Delsarte–Yudin and Cohn–Woo three-point bounds for 19 axes on ℝP⁵ with the frame potential (1 − r²)⁵

N = 19 undirected axes in ℝ⁶ act as classical particles. Two at an angle θ have the distance r = sin θ. The energy E sums (1 − r²)⁵ over all 171 pairs, and E₀ is its minimum.

Bounds are rounded outwards (lower ones down, upper ones up). The percentages that pairs and triples leave or close come from the printed bounds, and shares of the slack are rounded so that they add up.

With t = cos²θ, a pair has f(t) = t⁵. The zonal polynomials of ℝP⁵ are P₁ = (6t − 1)/5, P₂ = (80t² − 48t + 3)/35, P₃ = (112t³ − 120t² + 30t − 1)/21, P₄ = (2304t⁴ − 3584t³ + 1680t² − 240t + 5)/165, … By the addition theorem, each structure factor S_k = 1 + (2/19) Σ_pairs P_k(t) is a sum of squares. For h = Σ c_k P_k,
E = 180.5 c₀ − 9.5 h(1) + Σ_pairs (f − h) + 9.5 Σ_(k≥1) c_k S_k,
so E₀ ≥ 180.5 c₀ − 9.5 h(1) if h ≤ f and c₁, c₂, … ≥ 0.

Where should h touch f? The uniform moments are ⟨t^j⟩ = 1/6, 1/16, … If S₁ to S_m vanished, a particle's 18 partners would have Σ t^j = 19⟨t^j⟩ − 1 = 13/6, 3/16, … up to j = m. Rule m, the Gauss or Radau quadrature for these sums, puts w partners at each root t of a polynomial. As f's derivatives are nonnegative, its Hermite interpolant there is an h ≤ f. Each has c_k ≥ 0, and proves E₀ ≥ 9.5 Σ w f. The last column is the rule's own 1 + Σ w P_(m+1)(t), which no real configuration can make negative. All entries are calculated from the unrounded t and w.
m | polynomial | t (w) | f(t) | lower bound | S_(m+1)
1 | 108t − 13 | 0.120 (18) | 2.527×10⁻⁵ | 0.00432 | 0.17
At m = 2 the rule needs w = −7.0 at t = 0. Rule 1 has S₃ = 1.9, S₄ = 0.42, S₅ = 1.2, S₆ = 1.1, S₇ = 0.81, and nothing negative up to k = 12, so by duality those degrees add nothing.

The tangent at t = 0.12 is, to 7 decimals,
h = 0.0000249 + 0.0010368(t − 0.12)
= −0.0000995 + 0.0010368t
= 0.0000733 + 0.000864 P₁.
Here f − h = (t − 0.12)² f⁽²⁾(ξ)/2 ≥ 0, h(1) = 0.0009373 and E₀ ≥ 0.0043.

Rule 1 needs equiangular axes with Σ_z (x·z)(z·y) = (19/6) x·y. Among the 17 triangles on a pair, positive minus negative products of cosines would number (7/6)/√t = 3.3627, so 10.181 would be positive, which isn't an integer. About one particle, each of its partners would see others at azimuthal cosines 0.258 (×10.181), −0.531 (×6.819), so (from the unrounded values) their structure factors on S⁴ would start 0, 0, 0.27, 0.12, 2.41, 1.66, −0.13, first negative at k = 7.

For three distinct particles x, y, z let u = x·y, v = x·z, p = y·z − uv and q = (1 − u²)(1 − v²). The zonal polynomials of the azimuths about x become Q₀ = 1, Q₁ = p, Q₂ = (5p² − q)/4, Q₃ = (7p³ − 3pq)/4, Q₄ = (21p⁴ − 14p²q + q²)/8, Q₅ = (33p⁵ − 30p³q + 5pq²)/8, … Averaged over triples, for i, j of the parity of k, M_k[i, j] = 17⟨u^i v^j Q_k⟩ + ⟨u^(i+j) (1 − u²)^k⟩ is positive semidefinite, by the same addition theorem, and the Gram determinant requires q ≥ p². A semidefinite program adds this up to total degree D, and interval arithmetic verifies its bound.
D | moments | nearest shells t (w) with w > 0.06, uncertified | lower bound | seconds
8 | 14 | 0.12 (18) | no gain | 0.3
12 | 33 | 0.12 (18) | no gain | 0.6
16 | 63 | 0 (0.6), 0.12 (17.4) | 0.00495 | 3.3
20 | 107 | 0 (0.6), 0.12 (17.4) | no gain | 14

The best of 1000 numerical descents has, numerically, 2 kinds of site (16 + 3). Its pairs lie at t = 0 (×3), 0.083 (×24), 1/9 (×72), 0.143 (×24), 0.155 (×48), where f = 0, 3.949×10⁻⁶, 1.694×10⁻⁵, 6.034×10⁻⁵, 9.056×10⁻⁵ (at the unrounded t). Its verified energy gives 0.00495 ≤ E₀ ≤ 0.00711. Pairs alone leave 39% of the upper bound. Triples close 0% of that at D = 8, 0% at D = 12, 22.6% at D = 16 and 22.6% at D = 20, leaving 30%.

At D = 16 the gain over pairs (uncertified) falls to 94% without M₁ and 78% without M₂. It stays above 95% without any one of q ≥ p², M₀, M₃, M₄ and M₅. These tests don't cover the other constraints. S₁ to S₃ are 0.00045, 0.19, 1.9 in the relaxed optimum and 0.039, 0.18, 1.9 in the trial. On the trial, the certificate's slack comes from pairs off the contacts (40%), penalized triangles (24%), M₇ (15%), M₂ (14%), M₁ (7%) and smaller terms (under 1%). No pair's slack can exceed the gap, so interval bounds on it show that a ground state has every r in [0, 0.03], [0.6, 0.72] or [0.81, 1].